The electric field gradient at O in H₂AlOH from density matrices under an energy cap

H₂AlOH has a symmetric H₂Al–O unit in the yz plane, with z pointing from Al to O, and H′ turned about z by τ from the +y side. It has Al–H = 1.58 Å, Al–O = 1.71 Å, O–H′ = 0.96 Å, ∠HAlO = 118°, ∠AlOH′ = 126° and τ = 0°. Ĥ is the Coulomb Hamiltonian of 8 electrons (16 more are frozen) in 8 orbitals: 8a′² 9a′² 2a″² 10a′² of Hartree–Fock (RHF) in cc-pVDZ, and the lowest 4 of the 5 virtual combinations closest to the STO-3G space. Its rounded integrals define a finite-basis problem, not the continuum one. Energies are in mEh, with totals counted from E(RHF) = −318.564 Eh. The Fock levels are 8a′ −547 (46% on O), 9a′ −492 (43% on O), 2a″ −490 (94% on O), 10a′ −425 (68% on H), 3a″ 221 (94% on Al), 11a′ 342 (55% on Al), 12a′ 487 (57% on Al) and 13a′ 561 (68% on Al). Percentages are uncertified weights of orbitals on sets of like atoms and, below, of vectors in excitations i → a of the RHF determinant (only the largest are listed).

ψ is the lowest of 924 ¹A′ states (in Cs), and A is the electric field gradient at O, Σq(3x² − r²)/r⁵ over all other charges q, about that nucleus (in a.u.). Operators are projected on these states. Enclose ⟨A⟩ in ψ by semidefinite programs over the 616 elements of the one- and two-electron density matrices, given the electron number N, the spin S and an upper bound U on the energy. Bounds are rounded outwards. Widths are taken from the printed bounds; other table entries, intermediate steps and diagnostics use unrounded values.

The one-electron matrix of A has the rounded eigenvalues −3.31, −0.0004, 0.005, 0.01 (×2), 0.02, 0.25, 1.88, and the nuclei and frozen electrons add 1.99. Filling the unrounded ones from either end with 4 pairs gives A₋ = −4.7 ≤ A ≤ A₊ = 6.4. Shell by shell, RHF gives 1.994 (nuclei and frozen electrons) + 2×0.687 (8a′) + 2×0.728 (9a′) − 2×2.919 (2a″) + 2×0.140 (10a′) ≈ −0.73. Every state has ⟨O†O⟩ ≥ 0 for O ~ aa (D), a†a† (Q) and a†a (G), and ⟨O†O + OO†⟩ ≥ 0 for aaa (T1). For O ~ a†a that keep its spin and spatial symmetry, the eigenstate ψ also obeys 16 Brillouin equations ⟨[Ĥ, O]⟩ = 0 (B) and, being the lowest, stability, ⟨[O†, [Ĥ, O]]⟩ ≥ 0 (St). So ⟨A⟩ lies between the extremes of A over all density matrices that pass these tests and have ⟨Ĥ⟩ ≤ U; no gap is needed. With U = −26.32, from full CI, verified dual solutions give these intervals, whose widths are in units of 0.0665, the distance from RHF's −0.7334 to the uncertified true −0.6669:
conditions | largest block | seconds | energy ≥ | ⟨A⟩ | width
D and occupations ≤ 2 | 24 | 0.58 | −3589 | [−4.6, 6.4] | 170
DQ | 24 | 0.64 | −73 | [−1.6, 1.3] | 44
DQG | 40 | 1.7 | −31.9 | [−1.07, −0.18] | 13
DQG + B | 40 | 1.6 | −31.9 | [−0.80, −0.45] | 5.3
DQG + T1 | 94 | 7.5 | −27.7 | [−0.88, −0.44] | 6.6
DQG + T1 + B | 94 | 7.3 | −27.7 | [−0.73, −0.58] | 2.3

B removes 61% of the DQG width. It cannot raise the energy bound, since the relaxed set is closed under orbital rotations. T1 takes the distance from that bound to U from 5.58 to 1.38, for which a square-root law predicts a width of 0.89×√(1.38/5.58) ≈ 0.44; it is 0.44. Keeping occupations between 0 and 2, DQG + B gives [−0.84, −0.40] without D, [−0.82, −0.39] without Q and [−1.1, 0.7] without G.

On states of this N and S, with the squares O†O sorted by O's spin, the DQG certificates read, with rounded multipliers, A + 1.07 ⪰ 0.0368(U − Ĥ) + squares, whose mean in ψ includes 54% from singlet G, 24% from triplet G and 8.3% from singlet Q; and −0.18 − A ⪰ 0.0434(U − Ĥ) + squares, whose mean in ψ includes 58% from singlet G, 18% from triplet G and 10% from singlet D. DQG's extreme one-electron density matrices (uncertified) differ most in:
element | of A | at the minimum | in ψ | at the maximum
2a″–3a″ | 1.07 | −0.088 | 0.033 | 0.179
9a′–11a′ | 0.36 | −0.037 | 0.009 | 0.055
8a′–11a′ | 0.28 | −0.069 | −0.022 | −0.003
9a′–13a′ | 0.37 | −0.041 | −0.004 | 0.025
The minimum has |⟨[Ĥ, O]⟩| = 100 for the rotation of 2a″ into 3a″, and a violated doublet T1 condition, led by a(8a′) a(9a′) a(11a′). The maximum has |⟨[Ĥ, O]⟩| = 120 for the rotation of 2a″ into 3a″, and a violated doublet T1 condition, led by a(8a′) a(9a′) a(11a′).

Looser caps give these intervals, beside the extremes over genuine states under the same cap:
cap U | all ¹A′ states (uncertified) | DQG | DQG + B | DQG + B + St
none | – | [−4.7, 6.4] | [−4.6, 6.2] | [−3.9, 6.1]
0 (RHF) | [−1.5, 0.4] | [−1.7, 0.6] | [−1.00, −0.09] | [−0.99, −0.09]
−25.6 (CISD) | [−0.82, −0.51] | [−1.10, −0.15] | [−0.81, −0.44] | [−0.81, −0.44]
−26.32 (full CI) | [−0.676, −0.658] | [−1.07, −0.18] | [−0.80, −0.45] | [−0.80, −0.45]

Under the RHF cap, DQG + B gives a narrower interval than perfect knowledge of which density matrices belong to states would. ⟨A⟩ is negative, as DQG is the first to prove.